# Bounds from the two-particle reduced Hamiltonian: one C–H σ bond and one C–S σ bond of the molecule C₂H₆S₂ (SMILES SCCS)

The molecule C₂H₆S₂ (SMILES SCCS, with its heavy atoms numbered from the left). Bond lengths in Å: C3–S4 1.83; C3–H8 1.09. We keep 4 electrons in 4 localized RHF/cc-pVDZ orbitals, and freeze the other 46. Filled in the mean field: 1 = σ(C3–H8), 2 = σ(C3–S4). Empty: 3 = σ*(C3–S4), 4 = σ*(C3–H8).

H = Σ h_pq E_pq + ½ Σ (pq|rs) (E_pq E_rs − δ_qr E_ps), where E_pq = a†_p↑ a_q↑ + a†_p↓ a_q↓. It is defined by these rounded integrals, in units of 5 millihartree, with h_pq = h_qp and (pq|rs) = (qp|rs) = (rs|pq). Any others are zero.
h11 = −429, h22 = −411, h33 = −269, h44 = −253, h12 = −28, h13 = −10, h14 = −30, h23 = −46, h24 = −10, h34 = −6
(11|11) = 140, (11|22) = 77, (11|33) = 79, (11|44) = 127, (22|22) = 122, (22|33) = 104, (22|44) = 77, (33|33) = 101, (33|44) = 80, (44|44) = 126
(12|12) = 3, (13|13) = 4, (14|14) = 31, (23|23) = 25, (24|24) = 3, (34|34) = 4
(11|12) = 4, (11|13) = 1, (11|23) = 21, (11|24) = 5, (11|34) = 2, (22|12) = 4, (22|13) = 5, (22|14) = 16, (22|23) = 7, (22|24) = 2, (22|34) = 2, (33|12) = 3, (33|13) = 4, (33|14) = 18, (33|23) = 11, (33|24) = 1, (44|12) = 2, (44|13) = 1, (44|14) = −1, (44|23) = 22, (44|24) = 3, (44|34) = 1
(12|13) = 3, (12|14) = 1, (12|23) = 2, (12|24) = 3, (12|34) = 3, (13|14) = 1, (13|24) = 3, (13|34) = 3, (14|23) = 9, (14|24) = −1, (14|34) = −1, (23|24) = 1, (24|34) = 3

Proved bounds are rounded outwards, and the gaps between them come from the printed numbers. Means, estimates and other approximate numbers below are rounded one at a time, so a list of them can miss its exact total in the last digit, and one that shows as zero may just be small. The bounds and gains that are used to compare choices come from unrounded coefficients, so a proof with rounded ones can differ from them. Choices that are combined are tuned again together, so their gains do not simply add.

The aim is to bound the lowest energy E of 4 electrons from below, with a proof that diagonalizes only a two-particle matrix.

## A trial state

H is small enough to diagonalize numerically, so we use the ground state and its energy to choose a short trial state, allowing up to nine configurations and 36 determinants in all. For an upper bound, mix these configurations, where |2200⟩ means a†_1↑ a†_1↓ a†_2↑ a†_2↓ acting on the vacuum, and so on:
φ1 = |2200⟩
φ2 = |0202⟩
φ3 = |2020⟩
φ4 = |↑↑↓↓⟩ − 2|↑↓↑↓⟩ + |↑↓↓↑⟩ + |↓↑↑↓⟩ − 2|↓↑↓↑⟩ + |↓↓↑↑⟩
The determinant |2200⟩ has the energy −2·429 − 2·411 + 140 + 122 + 4·77 − 2·3 = −1116. By the Slater–Condon rules, the lower triangle of ⟨φi|H + 1116|φj⟩ is
φ1: 0
φ2: 31, 338
φ3: 25, 0, 269
φ4: 54, 36, 36, 3870
Take ψ = 100 φ1 − 9 φ2 − 9 φ3 − φ4. Then ⟨ψ|H + 1116|ψ⟩ = −57267 and ⟨ψ|ψ⟩ = 10174, so E ≤ −1116 − 57267/10174 ≤ −1121.62.

## Putting every pair in the lowest pair state

Each of N particles belongs to N − 1 pairs, so H is the sum over all pairs of M/(N − 1), where M = h(1) + h(2) + (N − 1) v(1, 2) is Coleman's reduced Hamiltonian for two particles, and v is the repulsion. If M's lowest eigenvalue is m, then M − m is a sum of projectors on pair states, each of which contributes the square of an operator that removes a pair. There are N(N − 1)/2 pairs, so E ≥ N m/2.

Write s12 for the singlet pair state of orbitals 1 and 2, t12 for their triplets, and so on. The diagonal of M is 2 h_pp + (N − 1)(pp|pp) for s_pp, and h_pp + h_qq + (N − 1)((pp|qq) ± (pq|pq)) for s_pq and t_pq. All eigenvalues below include the off-diagonal elements too, and were bounded in exact arithmetic.

With N = 4 electrons, the diagonal is
s11 −438, s12 −600, s13 −449, s14 −208, s22 −456, s23 −293, s24 −424, s33 −235, s34 −270, s44 −128
t12 −618, t13 −473, t14 −394, t23 −443, t24 −442, t34 −294
Its lowest singlet and triplet eigenvalues are at least −615.9 and −619.71, so E ≥ −2·619.71 = −1239.42.

The same can be done with the 4 holes. The completely filled state has the energy −199. Holes repel each other as electrons do, and their one-particle matrix is minus the Fock matrix of that state, h′_pq = −h_pq − Σ_r (2 (pq|rr) − (pr|rq)):
h′11 = −239, h′22 = −196, h′33 = −325, h′44 = −403, h′12 = 9, h′13 = −6, h′14 = −31, h′23 = −52, h′24 = −6, h′34 = −1

With N = 4 holes, the diagonal is
s11 −58, s12 −195, s13 −315, s14 −168, s22 −26, s23 −134, s24 −359, s33 −347, s34 −476, s44 −428
t12 −213, t13 −339, t14 −354, t23 −284, t24 −377, t34 −500
Its lowest singlet and triplet eigenvalues are at least −487.85 and −502.46, so E ≥ −199 − 2·502.46 = −1203.92.

Holes do better, so go on with holes. The bound is still about 82.3 below the upper bound.

## Limits on how the pairs can be distributed

From now on let s12 and t12 also stand for the mean numbers of hole pairs in those states, and n1 for the mean number of holes in orbital 1. Counting pairs gives 3 n1 = 2 s11 + Σ_q (s1q + t1q), over q ≠ 1. The bound lets all 6 pairs sit in one state, which fermions can't do. None of these quantities can be negative:
- 3 − Σ s, summed over all singlet states, which is half the excess of the total spin squared over its least value.
- 1 − n_p + s_pp, 2 − n_p − n_q + 2 s_pq and 6 − 3 n_p − 3 n_q + 2 t_pq, from squaring the operators that add a pair of holes (the D condition).
- n_p − 2 s_pp, n_p + s_pq − t_pq and 3 n_p − 3 s_pq − t_pq, from squaring the operators that flip a spin in p, or move a particle from p to q without or with a spin matrix (the G condition).
Subtracting any positive multiples of them from H only lowers it, and changes only the diagonal of M and a constant. Subtracting x s_pq or x t_pq lowers that element by 3x, and subtracting x n_p lowers each element by x for each of its particles in p.

Optimizing all 45 quantities together shows that they could raise the bound to about −1147.00 (computed, not proved), and we look for a short proof that comes close to that. We add a few quantities at a time, and stop when the rest would close little of the gap to the upper bound.

## Round 1

The bound so far would be reached by about these numbers of pairs, after sharing out any under 0.1 among the rest:
t34 = 6
They imply n ≈ (0.00, 0.00, 2.00, 2.00), against (0.02, 0.02, 1.98, 1.98) in ψ. By itself a quantity can help only if it is negative for these numbers, and it can be used most heavily if it is nearly zero in ψ. Each table has a selection of the quantities not yet subtracted. Of those that are clearly negative, it has up to seven that are most negative compared with their effect on M, and any with Σ s. Of those that are clearly positive, it has the one that is smallest in ψ. The last column is what each quantity would add alone, with the best multiples (computed, not proved).

| quantity | for these numbers | in ψ | gain |
| --- | --- | --- | --- |
| 3 − Σ s | 3.00 | 0.00 | 0.0 |
| 1 − n3 + s33 | −1.00 | 0.01 | 43.7 |
| 1 − n4 + s44 | −1.00 | 0.01 | 22.9 |
| 2 − n3 − n4 + 2 s34 | −2.00 | 0.00 | 5.0 |
| n3 + s34 − t34 | −4.00 | 0.02 | 9.9 |
| n4 + s34 − t34 | −4.00 | 0.02 | 10.0 |

Optimizing these together, and leaving out those that add little, leads us to subtract
19.2(3 − Σ s) + 70.3(1 − n3 + s33) + 11.5(n3 + s34 − t34)

This leaves the constant 127.9 to pay, and the diagonal of M becomes
s11 −0.4, s12 −137.4, s13 −198.6, s14 −110.4, s22 31.6, s23 −17.6, s24 −301.4, s33 −382.7, s34 −394.1, s44 −370.4
t12 −213, t13 −280.2, t14 −354, t23 −225.2, t24 −377, t34 −406.7
Its lowest singlet and triplet eigenvalues are at least −410.14 and −410.11, so E ≥ −199 − 2·410.14 − 127.9 = −1147.18.

## Where the slack is

As we saw, all the quantities together give about −1147.00. They only change the diagonal of M. The full D, Q and G conditions, whose squares also mix different orbitals, would give about −1122.03 with the same limit on the spin (both computed, not proved).

The lower bound is at most 25.56 below the upper bound. Evaluating each nonnegative part in ψ shows where that slack lies.

| part | slack |
| --- | --- |
| 19.2(3 − Σ s) | 0.00 |
| 70.3(1 − n3 + s33) | 0.56 |
| 11.5(n3 + s34 − t34) | 0.20 |
| the pairs above the lowest eigenvalue of M | 24.79 |
| rounding of the total and of the rows above | 0.01 |

## Result

So −1147.18 ≤ E ≤ −1121.62 is proved for this Hamiltonian. The window is 25.56 wide (about 128 millihartree). Diagonalizing in floating point gives E ≈ −1121.85, which isn't part of the proof.

# The same method for one C–H σ bond and one C–S σ bond of the molecule C₂H₆S₂ (SMILES SCCS) with its C3–S4 bond stretched to 2.50 Å

The molecule C₂H₆S₂ (SMILES SCCS, with its heavy atoms numbered from the left), with its C3–S4 bond stretched from 1.83 to 2.50 Å. Bond lengths in Å: C3–H8 1.09. We keep 4 electrons in 4 localized RHF/cc-pVDZ orbitals, and freeze the other 46. Filled in the mean field: 1 = σ(C3–H8), 2 = σ(C3–S4). Empty: 3 = σ*(C3–S4), 4 = σ*(C3–H8).

H = Σ h_pq E_pq + ½ Σ (pq|rs) (E_pq E_rs − δ_qr E_ps), where E_pq = a†_p↑ a_q↑ + a†_p↓ a_q↓. It is defined by these rounded integrals, in units of 5 millihartree, with h_pq = h_qp and (pq|rs) = (qp|rs) = (rs|pq). Any others are zero.
h11 = −407, h22 = −293, h33 = −267, h44 = −228, h12 = −11, h13 = −7, h14 = −21, h23 = −46, h24 = −7, h34 = −10
(11|11) = 142, (11|22) = 62, (11|33) = 80, (11|44) = 128, (22|22) = 86, (22|33) = 81, (22|44) = 61, (33|33) = 92, (33|44) = 78, (44|44) = 126
(12|12) = 3, (13|13) = 5, (14|14) = 31, (23|23) = 25, (24|24) = 2, (34|34) = 4
(11|12) = −1, (11|13) = −1, (11|14) = 2, (11|23) = 25, (11|24) = 5, (22|12) = 4, (22|13) = 4, (22|14) = 10, (22|23) = −1, (22|34) = 2, (33|12) = 3, (33|13) = 3, (33|14) = 18, (33|23) = 14, (44|12) = −1, (44|13) = −1, (44|14) = −2, (44|23) = 25, (44|24) = 4, (44|34) = −1
(12|13) = 4, (12|14) = 2, (12|23) = 1, (12|24) = 1, (12|34) = 3, (13|14) = 1, (13|24) = 2, (13|34) = 4, (14|23) = 9, (14|24) = −2, (14|34) = −1, (23|24) = 1, (23|34) = −1, (24|34) = 3

The aim is to bound the lowest energy E of 4 electrons from below, with a proof that diagonalizes only a two-particle matrix.

## A trial state

H is small enough to diagonalize numerically, so we use the ground state and its energy to choose a short trial state, allowing up to nine configurations and 36 determinants in all. For an upper bound, mix these configurations, where |2↑↓0⟩ means a†_1↑ a†_1↓ a†_2↑ a†_3↓ acting on the vacuum, and so on:
φ1 = |2200⟩
φ2 = |2020⟩
φ3 = |0202⟩
φ4 = |↑↑↓↓⟩ − 2|↑↓↑↓⟩ + |↑↓↓↑⟩ + |↓↑↑↓⟩ − 2|↓↑↓↑⟩ + |↓↓↑↑⟩
φ5 = |2↑↓0⟩ − |2↓↑0⟩
φ6 = |0022⟩
The determinant |2200⟩ has the energy −2·407 − 2·293 + 142 + 86 + 4·62 − 2·3 = −930. By the Slater–Condon rules, the lower triangle of ⟨φi|H + 930|φj⟩ is
φ1: 0
φ2: 25, 126
φ3: 31, 0, 340
φ4: 54, 36, 36, 2994
φ5: −2, 28, 0, 48, 160
φ6: 0, 31, 25, 54, 0, 462
Take ψ = 100 φ1 − 20 φ2 − 9 φ3 − 2 φ4 + 5 φ5 + 2 φ6. Then ⟨ψ|H + 930|ψ⟩ = −89832 and ⟨ψ|ψ⟩ = 10583, so E ≤ −930 − 89832/10583 ≤ −938.48.

## Putting every pair in the lowest pair state

All eigenvalues below include the off-diagonal elements too, and were bounded in exact arithmetic.

With N = 4 electrons, the diagonal is
s11 −388, s12 −505, s13 −419, s14 −158, s22 −328, s23 −242, s24 −332, s33 −258, s34 −249, s44 −78
t12 −523, t13 −449, t14 −344, t23 −392, t24 −344, t34 −273
Its lowest singlet and triplet eigenvalues are at least −524.66 and −527.87, so E ≥ −2·527.87 = −1055.74.

The same can be done with the 4 holes. The completely filled state has the energy −124. Holes repel each other as electrons do, and their one-particle matrix is minus the Fock matrix of that state, h′_pq = −h_pq − Σ_r (2 (pq|rr) − (pr|rq)):
h′11 = −236, h′22 = −171, h′33 = −269, h′44 = −395, h′12 = 2, h′13 = −1, h′14 = −30, h′23 = −60, h′24 = −6, h′34 = 9

With N = 4 holes, the diagonal is
s11 −46, s12 −212, s13 −250, s14 −154, s22 −84, s23 −122, s24 −377, s33 −262, s34 −418, s44 −412
t12 −230, t13 −280, t14 −340, t23 −272, t24 −389, t34 −442
Its lowest singlet and triplet eigenvalues are at least −445.18 and −445.37, so E ≥ −124 − 2·445.37 = −1014.74.

Holes do better, so go on with holes. The bound is still about 76.3 below the upper bound.

## Limits on how the pairs can be distributed

From now on let s12 and t12 also stand for the mean numbers of hole pairs in those states, and n1 for the mean number of holes in orbital 1. Counting pairs gives 3 n1 = 2 s11 + Σ_q (s1q + t1q), over q ≠ 1. None of these quantities can be negative:
- 3 − Σ s, summed over all singlet states, which is half the excess of the total spin squared over its least value.
- 1 − n_p + s_pp, 2 − n_p − n_q + 2 s_pq and 6 − 3 n_p − 3 n_q + 2 t_pq, from squaring the operators that add a pair of holes (the D condition).
- n_p − 2 s_pp, n_p + s_pq − t_pq and 3 n_p − 3 s_pq − t_pq, from squaring the operators that flip a spin in p, or move a particle from p to q without or with a spin matrix (the G condition).
Subtracting x s_pq or x t_pq lowers that element by 3x, and subtracting x n_p lowers each element by x for each of its particles in p.

Optimizing all 45 quantities together shows that they could raise the bound to about −967.61 (computed, not proved), and we look for a short proof that comes close to that.

## Round 1

The bound so far would be reached by about these numbers of pairs, after sharing out any under 0.1 among the rest:
t34 = 6
They imply n ≈ (0.00, 0.00, 2.00, 2.00), against (0.02, 0.09, 1.91, 1.98) in ψ. The last column is what each quantity would add alone, with the best multiples (computed, not proved).

| quantity | for these numbers | in ψ | gain |
| --- | --- | --- | --- |
| 3 − Σ s | 3.00 | 0.00 | 0.0 |
| 1 − n3 + s33 | −1.00 | 0.04 | 0.2 |
| 1 − n4 + s44 | −1.00 | 0.01 | 0.1 |
| 2 − n3 − n4 + 2 s34 | −2.00 | 0.01 | 0.3 |
| n3 + s34 − t34 | −4.00 | 0.02 | 0.3 |
| n4 + s34 − t34 | −4.00 | 0.09 | 0.2 |

Optimizing these together, and leaving out those that add little, leads us to subtract
15.4(3 − Σ s) + 31.4(1 − n3 + s33) + 8.8(n3 + s34 − t34)

This leaves the constant 77.6 to pay, and the diagonal of M becomes
s11 0.2, s12 −165.8, s13 −181.2, s14 −107.8, s22 −37.8, s23 −53.2, s24 −330.8, s33 −264.8, s34 −375.6, s44 −365.8
t12 −230, t13 −257.4, t14 −340, t23 −249.4, t24 −389, t34 −393
Its lowest singlet and triplet eigenvalues are at least −399.81 and −399.82, so E ≥ −124 − 2·399.82 − 77.6 = −1001.24.

## Round 2

The bound so far would be reached by about these numbers of pairs, after sharing out any under 0.1 among the rest:
s34 = 1.03, s44 = 1.89, t24 = 1.01, t34 = 2.07
They imply n ≈ (0.00, 0.34, 1.03, 2.63).

| quantity | for these numbers | in ψ | gain |
| --- | --- | --- | --- |
| n4 − 2 s44 | −1.15 | 0.00 | 8.3 |
| 2 − n1 − n4 + 2 s14 | −0.63 | 0.01 | 14.9 |
| 6 − 3 n1 − 3 n4 + 2 t14 | −1.89 | 0.00 | 23.3 |
| 6 − 3 n2 − 3 n3 + 2 t23 | 1.89 | 0.00 | 0.0 |
| 2 − n2 − n4 + 2 s24 | −0.97 | 0.02 | 4.9 |
| 6 − 3 n2 − 3 n4 + 2 t24 | −0.88 | 0.05 | 6.3 |
| n2 + s24 − t24 | −0.67 | 0.00 | 4.7 |
| 3 n3 − 3 s34 − t34 | −2.06 | 0.05 | 28.7 |

Optimizing these together with the ones subtracted earlier, and leaving out those that add little, leads us to subtract, in all,
8.3(6 − 3 n1 − 3 n4 + 2 t14) + 11.8(n3 + s34 − t34) + 11.7(3 n3 − 3 s34 − t34)

This leaves the constant 49.8 to pay, and the diagonal of M becomes
s11 3.8, s12 −187.1, s13 −272, s14 −104.2, s22 −84, s23 −168.9, s24 −352.1, s33 −355.8, s34 −370.1, s44 −362.2
t12 −205.1, t13 −302, t14 −340, t23 −318.9, t24 −364.1, t34 −393.5
Its lowest singlet and triplet eigenvalues are at least −397.95 and −397.82, so E ≥ −124 − 2·397.95 − 49.8 = −969.7.

## Where the slack is

As we saw, all the quantities together give about −967.61. They only change the diagonal of M. The full D, Q and G conditions, whose squares also mix different orbitals, would give about −939.12 with the same limit on the spin (both computed, not proved).

The lower bound is at most 31.22 below the upper bound.

| part | slack |
| --- | --- |
| 8.3(6 − 3 n1 − 3 n4 + 2 t14) | 0.02 |
| 11.8(n3 + s34 − t34) | 0.26 |
| 11.7(3 n3 − 3 s34 − t34) | 0.56 |
| the pairs above the lowest eigenvalue of M | 30.37 |
| rounding of the total and of the rows above | 0.01 |

## Result

So −969.70 ≤ E ≤ −938.48 is proved for this Hamiltonian. The window is 31.22 wide (about 156 millihartree). Diagonalizing in floating point gives E ≈ −938.82, which isn't part of the proof.

# The same method for one C–H σ bond and one C–S σ bond of the molecule C₂H₆S₂ (SMILES SCCS) with its C3–S4 bond stretched to 4.30 Å

The molecule C₂H₆S₂ (SMILES SCCS, with its heavy atoms numbered from the left), with its C3–S4 bond stretched from 1.83 to 4.30 Å. Bond lengths in Å: C3–H8 1.09. We keep 4 electrons in 4 localized RHF/cc-pVDZ orbitals, and freeze the other 46. Filled in the mean field: 1 = σ(C3–H8), 2 = σ(C3–S4). Empty: 3 = σ*(C3–S4), 4 = σ*(C3–H8).

H = Σ h_pq E_pq + ½ Σ (pq|rs) (E_pq E_rs − δ_qr E_ps), where E_pq = a†_p↑ a_q↑ + a†_p↓ a_q↓. It is defined by these rounded integrals, in units of 5 millihartree, with h_pq = h_qp and (pq|rs) = (qp|rs) = (rs|pq). Any others are zero.
h11 = −381, h22 = −198, h33 = −239, h44 = −201, h12 = 2, h14 = −13, h23 = −47, h24 = −7, h34 = −10
(11|11) = 142, (11|22) = 43, (11|33) = 80, (11|44) = 128, (22|22) = 64, (22|33) = 56, (22|44) = 42, (33|33) = 83, (33|44) = 77, (44|44) = 126
(12|12) = 2, (13|13) = 6, (14|14) = 31, (23|23) = 27, (24|24) = 2, (34|34) = 4
(11|12) = −3, (11|13) = −2, (11|14) = 3, (11|23) = 30, (11|24) = 6, (11|34) = −2, (22|12) = 1, (22|13) = 2, (22|14) = 6, (22|23) = −9, (22|24) = −1, (22|34) = 1, (33|12) = 1, (33|13) = 1, (33|14) = 18, (33|23) = 20, (33|24) = 1, (33|34) = −1, (44|12) = −3, (44|13) = −2, (44|14) = −3, (44|23) = 28, (44|24) = 5, (44|34) = −2
(12|13) = 3, (12|14) = 3, (12|24) = 1, (12|34) = 2, (13|14) = 1, (13|23) = 1, (13|24) = 2, (13|34) = 4, (14|23) = 8, (14|24) = −1, (23|24) = 2, (23|34) = −1, (24|34) = 2

The aim is to bound the lowest energy E of 4 electrons from below, with a proof that diagonalizes only a two-particle matrix.

## A trial state

H is small enough to diagonalize numerically, so we use the ground state and its energy to choose a short trial state, allowing up to nine configurations and 36 determinants in all. For an upper bound, mix these configurations, where |2↑↓0⟩ means a†_1↑ a†_1↓ a†_2↑ a†_3↓ acting on the vacuum, and so on:
φ1 = |2200⟩
φ2 = |2020⟩
φ3 = |2↑↓0⟩ − |2↓↑0⟩
φ4 = |0202⟩
φ5 = |20↑↓⟩ − |20↓↑⟩
φ6 = |↑↑↓↓⟩ − 2|↑↓↑↓⟩ + |↑↓↓↑⟩ + |↓↑↑↓⟩ − 2|↓↑↓↑⟩ + |↓↓↑↑⟩
φ7 = |0022⟩
φ8 = |↑02↓⟩ − |↓02↑⟩
φ9 = |0↑↓2⟩ − |0↓↑2⟩
The determinant |2200⟩ has the energy −2·381 − 2·198 + 142 + 64 + 4·43 − 2·2 = −784. By the Slater–Condon rules, the lower triangle of ⟨φi|H + 784|φj⟩ is
φ1: 0
φ2: 27, 77
φ3: 2, 60, 96
φ4: 31, 0, 0, 340
φ5: 4, −32, 4, 0, 368
φ6: 48, 36, 78, 36, 12, 2580
φ7: 0, 31, 0, 27, −2, 48, 413
φ8: 0, 44, 28, 0, 6, 174, 32, 540
φ9: 0, 0, 62, −4, −6, 24, 54, 28, 772
Take ψ = 50 φ1 − 24 φ2 + 11 φ3 − 4 φ4 − 2 φ5 − φ6 + 2 φ7 + 2 φ8 − φ9. Then ⟨ψ|H + 784|ψ⟩ = −53900 and ⟨ψ|ψ⟩ = 3368, so E ≤ −784 − 53900/3368 ≤ −800.00.

## Putting every pair in the lowest pair state

All eigenvalues below include the off-diagonal elements too, and were bounded in exact arithmetic.

With N = 4 electrons, the diagonal is
s11 −336, s12 −444, s13 −362, s14 −105, s22 −204, s23 −188, s24 −267, s33 −229, s34 −197, s44 −24
t12 −456, t13 −398, t14 −291, t23 −350, t24 −279, t34 −221
Its lowest singlet and triplet eigenvalues are at least −471.36 and −472.78, so E ≥ −2·472.78 = −945.56.

The same can be done with the 4 holes. The completely filled state has the energy −63. Holes repel each other as electrons do, and their one-particle matrix is minus the Fock matrix of that state, h′_pq = −h_pq − Σ_r (2 (pq|rr) − (pr|rq)):
h′11 = −224, h′22 = −117, h′33 = −233, h′44 = −382, h′12 = 4, h′13 = 1, h′14 = −30, h′23 = −75, h′24 = −9, h′34 = 18

With N = 4 holes, the diagonal is
s11 −22, s12 −206, s13 −199, s14 −129, s22 −42, s23 −101, s24 −367, s33 −217, s34 −372, s44 −386
t12 −218, t13 −235, t14 −315, t23 −263, t24 −379, t34 −396
Its lowest singlet and triplet eigenvalues are at least −421.68 and −399.4, so E ≥ −63 − 2·421.68 = −906.36.

Holes do better, so go on with holes. The bound is still about 106.4 below the upper bound.

## Limits on how the pairs can be distributed

From now on let s12 and t12 also stand for the mean numbers of hole pairs in those states, and n1 for the mean number of holes in orbital 1. Counting pairs gives 3 n1 = 2 s11 + Σ_q (s1q + t1q), over q ≠ 1. None of these quantities can be negative:
- 3 − Σ s, summed over all singlet states, which is half the excess of the total spin squared over its least value.
- 1 − n_p + s_pp, 2 − n_p − n_q + 2 s_pq and 6 − 3 n_p − 3 n_q + 2 t_pq, from squaring the operators that add a pair of holes (the D condition).
- n_p − 2 s_pp, n_p + s_pq − t_pq and 3 n_p − 3 s_pq − t_pq, from squaring the operators that flip a spin in p, or move a particle from p to q without or with a spin matrix (the G condition).
Subtracting x s_pq or x t_pq lowers that element by 3x, and subtracting x n_p lowers each element by x for each of its particles in p.

Optimizing all 45 quantities together shows that they could raise the bound to about −834.61 (computed, not proved), and we look for a short proof that comes close to that.

## Round 1

The bound so far would be reached by about these numbers of pairs, after sharing out any under 0.1 among the rest:
s11 = 0.23, s14 = 0.12, s34 = 0.69, s44 = 4.96
They imply n ≈ (0.19, 0.00, 0.23, 3.58), against (0.02, 0.43, 1.57, 1.98) in ψ. That puts more than two holes in orbital 4. The last column is what each quantity would add alone, with the best multiples (computed, not proved).

| quantity | for these numbers | in ψ | gain |
| --- | --- | --- | --- |
| 3 − Σ s | −3.00 | 0.00 | 22.3 |
| n4 − 2 s44 | −6.34 | 0.01 | 30.4 |
| 2 − n1 − n4 + 2 s14 | −1.53 | 0.01 | 33.2 |
| 6 − 3 n1 − 3 n4 + 2 t14 | −5.31 | 0.01 | 44.3 |
| 6 − 3 n2 − 3 n3 + 2 t23 | 5.31 | 0.00 | 0.0 |
| 2 − n2 − n4 + 2 s24 | −1.58 | 0.01 | 9.2 |
| 6 − 3 n2 − 3 n4 + 2 t24 | −4.73 | 0.04 | 30.2 |
| 6 − 3 n3 − 3 n4 + 2 t34 | −5.42 | 0.02 | 21.3 |

Optimizing these together, and leaving out those that add little, leads us to subtract
11.9(6 − 3 n1 − 3 n4 + 2 t14)

This leaves the constant 71.4 to pay, and the diagonal of M becomes
s11 49.4, s12 −170.3, s13 −163.3, s14 −57.6, s22 −42, s23 −101, s24 −331.3, s33 −217, s34 −336.3, s44 −314.6
t12 −182.3, t13 −199.3, t14 −315, t23 −263, t24 −343.3, t34 −360.3
Its lowest singlet and triplet eigenvalues are at least −363.78 and −363.84, so E ≥ −63 − 2·363.84 − 71.4 = −862.08.

## Round 2

The bound so far would be reached by about these numbers of pairs, after sharing out any under 0.1 among the rest:
s34 = 0.11, t24 = 0.19, t34 = 5.7
They imply n ≈ (0.00, 0.06, 1.94, 2.00).

| quantity | for these numbers | in ψ | gain |
| --- | --- | --- | --- |
| 3 − Σ s | 2.89 | 0.00 | 0.0 |
| 1 − n3 + s33 | −0.94 | 0.17 | 6.9 |
| 1 − n4 + s44 | −1.00 | 0.01 | 16.0 |
| n2 + s24 − t24 | −0.13 | 0.01 | 0.0 |
| 2 − n3 − n4 + 2 s34 | −1.72 | 0.02 | 0.6 |
| n3 + s34 − t34 | −3.65 | 0.02 | 1.5 |
| 3 n3 − 3 s34 − t34 | −0.22 | 0.03 | 0.1 |
| n4 + s34 − t34 | −3.59 | 0.43 | 1.4 |

Optimizing these together with the ones subtracted earlier, and leaving out those that add little, leads us to subtract, in all,
19.2(1 − n4 + s44) + 21.5(6 − 3 n1 − 3 n4 + 2 t14) + 3(n3 + s34 − t34) + 7(3 n3 − 3 s34 − t34)

This leaves the constant 148.2 to pay, and the diagonal of M becomes
s11 107, s12 −141.5, s13 −158.5, s14 19.2, s22 −42, s23 −125, s24 −283.3, s33 −265, s34 −258.3, s44 −276.2
t12 −153.5, t13 −194.5, t14 −295.8, t23 −287, t24 −295.3, t34 −306.3
Its lowest singlet and triplet eigenvalues are at least −311.79 and −311.8, so E ≥ −63 − 2·311.8 − 148.2 = −834.8.

## Where the slack is

As we saw, all the quantities together give about −834.61. They only change the diagonal of M. The full D, Q and G conditions, whose squares also mix different orbitals, would give about −801.10 with the same limit on the spin (both computed, not proved).

The lower bound is at most 34.80 below the upper bound.

| part | slack |
| --- | --- |
| 19.2(1 − n4 + s44) | 0.13 |
| 21.5(6 − 3 n1 − 3 n4 + 2 t14) | 0.19 |
| 3(n3 + s34 − t34) | 0.06 |
| 7(3 n3 − 3 s34 − t34) | 0.22 |
| the pairs above the lowest eigenvalue of M | 34.19 |
| rounding of the total and of the rows above | 0.01 |

## Result

So −834.80 ≤ E ≤ −800.00 is proved for this Hamiltonian. The window is 34.80 wide (about 174 millihartree). Diagonalizing in floating point gives E ≈ −800.68, which isn't part of the proof.